A ground-state bootstrap for the frustrated Ising chain in a tilted field

Each site n ∈ ℤ has a spin ½, with Pauli matrices Xₙ, Yₙ, Zₙ, and

H = Σₙ [XₙXₙ₊₁ + 0.5 XₙXₙ₊₂ − 0.5 Zₙ − 1.5 Xₙ].

Without a trial state, bound ⟨Zₙ⟩ and the energy per site, e, in every translation-invariant ground state.

Bounds are rounded outwards (lower ones down, upper ones up). Widths and percentages come from the printed bounds.

A ground state is stationary and no local operator A can lower its energy, so ⟨[H, A]⟩ = 0 and ⟨A†[H, A]⟩ ≥ 0. Here

[H, Xₙ] = 2i(−0.5Yₙ),
[H, Yₙ] = 2i(0.5Xₙ − 1.5Zₙ + Xₙ₋₁Zₙ + ZₙXₙ₊₁ + 0.5Xₙ₋₂Zₙ + 0.5ZₙXₙ₊₂),
[H, Zₙ] = 2i(1.5Yₙ − Xₙ₋₁Yₙ − YₙXₙ₊₁ − 0.5Xₙ₋₂Yₙ − 0.5YₙXₙ₊₂).

A semidefinite program over locally translation-invariant density matrices on four spins gives only ⟨Zₙ⟩ ≥ −1. Each line adds one equation, or the real part of one inequality, rescaled and with its strings translated to the origin. It was picked for its gain and brevity, from up to 12 violated ones tried at that step. Its value at the previous optimum and the program's new bound follow. Any last steps that gained almost nothing are left out.
- A = 2X₁X₂ + iX₁Y₂ + 2iY₁X₂: ⟨15X₁ + 26Z₁ − 20X₁X₂ + 8Y₁Y₂ − 12Z₁Z₂ − 10X₁X₃⟩ ≥ 12 (was −38.00), and now ⟨Zₙ⟩ ≥ −0.164.
- A = 3X₁ + iY₁: ⟨3X₁ + 10Z₁ − 4X₁X₂ − 2X₁X₃⟩ ≥ 6 (was 0.87), and now ⟨Zₙ⟩ ≥ 0.316.
- A = Y₁: ⟨X₁ − 3Z₁ + 2X₁Z₂ + 2Z₁X₂ + X₁Z₃ + Z₁X₃⟩ = 0 (was −0.33), and now ⟨Zₙ⟩ ≥ 0.319.
- A = X₁Y₂X₃: ⟨2X₁Z₂ + 2Z₁X₂ + X₁X₂X₃ − X₁Y₂Y₃ − 3X₁Z₂X₃ − Y₁Y₂X₃ + X₁X₂Z₃X₄ + X₁Z₂X₃X₄⟩ = 0 (was −0.30), and now ⟨Zₙ⟩ ≥ 0.322.

Starting afresh from ⟨Zₙ⟩ ≤ 1:
- A = Y₁: ⟨X₁ − 3Z₁ + 2X₁Z₂ + 2Z₁X₂ + X₁Z₃ + Z₁X₃⟩ = 0 (was −3.00), and now ⟨Zₙ⟩ ≤ 0.911.
- A = X₁Y₂: ⟨2Z₁ + X₁X₂ − 3X₁Z₂ − Y₁Y₂ + X₁X₂Z₃ + 2X₁Z₂X₃ + X₁Z₂X₄⟩ = 0 (was 1.25), and now ⟨Zₙ⟩ ≤ 0.826.
- A = X₁Y₂X₃: ⟨2X₁Z₂ + 2Z₁X₂ + X₁X₂X₃ − X₁Y₂Y₃ − 3X₁Z₂X₃ − Y₁Y₂X₃ + X₁X₂Z₃X₄ + X₁Z₂X₃X₄⟩ = 0 (was 1.21), and now ⟨Zₙ⟩ ≤ 0.795.

Starting afresh from e ≤ 3.028:
- A = 2Y₁Y₂ + 2iZ₁Y₂ − Z₁Z₂: ⟨63X₁ + 6Z₁ − 40X₁X₂ − 4X₁Z₂ − 26X₁X₃ − 4X₁X₄ + 18X₁X₂X₃ + 4X₁X₂X₄ + 2X₁X₃X₄⟩ ≥ 18 (was −156.41), and now e ≤ 0.014.
- A = 2Y₂ + 2X₁Y₂ − iX₁Z₂: ⟨X₁ − 13Z₁ + 16X₁X₂ − 8X₁Z₂ − 4Z₁X₂ + 26X₁X₃ + 4X₁X₄ + 24X₁X₂X₃ + 8X₁X₂X₄⟩ ≤ 4 (was 51.64), and now e ≤ −0.061.
- A = Y₂ − 2iX₁X₂ + 2X₁Y₂: ⟨3X₁ + 17Z₁ − 8X₁X₂ + 4X₁Z₂ − 8Z₁Z₂ − 10X₁X₃ − 12X₁X₂X₃ − 4X₁X₂X₄⟩ ≥ 8 (was −14.12), and now e ≤ −0.250.

The state may be averaged over complex conjugation and over the Pauli strings that commute with H, which settles many equations. With the remaining ones that fit the window (for single strings A within it), and the inequalities of all A on k adjacent spins, the bounds are as follows. Widths are those of e, relative to the estimate |e| ≈ 1.08875 from the trial state below.

spins | k | equations | ⟨Zₙ⟩ | e | width / |e| | time
3 | 1 | 1 | 0.311 to 0.913 | −1.169 to −0.818 | 32% | 0.06 s
4 | 2 | 6 | 0.342 to 0.783 | −1.113 to −0.935 | 16% | 0.1 s
5 | 3 | 32 | 0.364 to 0.714 | −1.103 to −1.009 | 8.6% | 1 s
6 | 3 | 144 | 0.368 to 0.678 | −1.103 to −1.010 | 8.5% | 26 s

A matrix-product state of bond dimension 32 has ⟨Zₙ⟩ = 0.3832 and proves e ≤ −1.08875. On five spins:

conditions | ⟨Zₙ⟩
equations only | −0.468 to 0.730
equations, k = 1 | 0.326 to 0.730
equations, k = 2 | 0.346 to 0.729
equations, k = 3 | 0.364 to 0.714
e ≤ −1.08875 only | 0.285 to 0.647
equations, k = 3, e ≤ −1.08875 | 0.364 to 0.559

On five spins positivity alone gives e ≥ −1.103, and commutators add nothing to these digits. Without a trial state, the best bounds are 0.368 ≤ ⟨Zₙ⟩ ≤ 0.678 and −1.103 ≤ e ≤ −1.010. They come from the first table's row for six spins. The programs' certificates are not printed.